The one-dimensional exponential model of [Be–He]³⁺

Three electrons on a continuous line repel by w(r) = exp(−r/2), in atomic units. Fixed nuclei of charges 4 and 2 at x = −0.75 and 0.75 attract each with v(x) = −4 exp(−|x + 0.75|/2) − 2 exp(−|x − 0.75|/2). E is the lowest doublet. Nuclear repulsion is not included.

Bounds, including those on v and orbital energies, are rounded outwards (lower ones down, upper ones up). Gaps come from the printed numbers.

Cutting the line at ±7 with Neumann conditions can only lower E, and v ≥ −0.218 outside. With one, two or three electrons out there, their repulsion dropped and the rest bounded as below, the energy is at least −7.149 − 0.218 = −7.367, −3.925 − 2 × 0.218 = −4.361 or −3 × 0.218 = −0.654. So a lower bound for |x| < 7 holds on the whole line, up to −7.367.

At the nuclei, v(−0.75) = −4 − 2 exp(−0.75) = −4.945 and v(0.75) = −4 exp(−0.75) − 2 = −3.889. Inside the cuts, orbitals 1 to 6 have energies of at least −3.925, −2.822, −1.890, −1.259, −0.780, −0.459. Dropping w gives E ≥ −2 × 3.925 − 2.822 = −10.672.

A preliminary trial state gives E ≤ −8.95. Bazley's inequality w ≥ P[P(w + c)⁻¹P]⁻¹P − c holds for any projection P and shift c > 0. If P keeps the orbital products with energy under the cutoff −8.95 + 3c, all others stay at or above −8.95, and a finite matrix gives the bound. Projected singly, the pairs in the orbitals (1,1,2), even or odd under exchange, would trade means for harmonic means:
pair | number | ⟨w⟩ | 1/⟨1/(w + 0.2)⟩ − 0.2
(1,1) even | 1 | 0.715 | 0.674
(1,2) odd | 1.5 | 0.580 − 0.100 ≈ 0.480 | 0.446
(1,2) even | 0.5 | 0.580 + 0.100 ≈ 0.680 | 0.629
First order is about −10.672 + 0.715 + 1.5 × 0.480 + 0.5 × 0.680 ≈ −8.897. The cutoff −8.35 keeps seven doublets and gives −8.973. The best trial state's main configurations in the first eight orbitals have these uncertified weights.
orbitals | energy | in that matrix's lowest state | in the best trial state
(1,1,2) | −2 × 3.925 − 2.822 = −10.672 | 0.9712 | 0.9650
(1,1,4) | −2 × 3.925 − 1.259 = −9.109 | 0.0128 | 0.0156
(1,2,3) | −3.925 − 2.822 − 1.890 = −8.637 | 0.0118 | 0.0141
(1,1,3) | −2 × 3.925 − 1.890 = −9.740 | 0.0038 | 0.0037
(1,1,6) | −2 × 3.925 − 0.459 = −8.309 | left out | 0.0005
(1,2,5) | −3.925 − 2.822 − 0.780 = −7.527 | left out | 0.0003
all others | – | 0.0004 | 0.0008

Rayleigh–Ritz with walls at ±7 gives upper bounds, and gaps are relative to w's effect, 1.72.
c | cutoff | Neumann states | lower | upper | gap | time
0.2 | −8.35 | 7 | −8.973 | −8.947 | 1.5% | 50 ms
0.5 | −7.45 | 17 | −8.963 | −8.949 | 0.81% | 60 ms
1 | −5.95 | 47 | −8.9552 | −8.9506 | 0.27% | 70 ms
2 | −2.95 | 218 | −8.9525 | −8.9512 | 0.076% | 0.12 s
3 | 0.05 | 592 | −8.95191 | −8.95140 | 0.030% | 0.38 s
So −8.95191 ≤ E ≤ −8.95140. Removing electrons in turn (the least spin is lowest, by Lieb–Mattis) leaves [Be–He]⁴⁺ in [−7.14810, −7.14808], costing 1.80330 to 1.80383, then [Be–He]⁵⁺ in [−3.92447, −3.92445], costing 3.22361 to 3.22365.

Moving the two nuclei gives:
distance | nuclear repulsion | that plus E
0.5 | 8w(0.5) = 6.2304 | [−3.52406, −3.52339]
1 | 8w(1) = 4.8522 | [−4.54405, −4.54348]
1.5 | 8w(1.5) = 3.778932 | [−5.17298, −5.17246]
2 | 8w(2) = 2.9430 | [−5.5573, −5.5562]
3 | 8w(3) = 1.7850 | [−5.94233, −5.94138]
The total falls at each step outwards.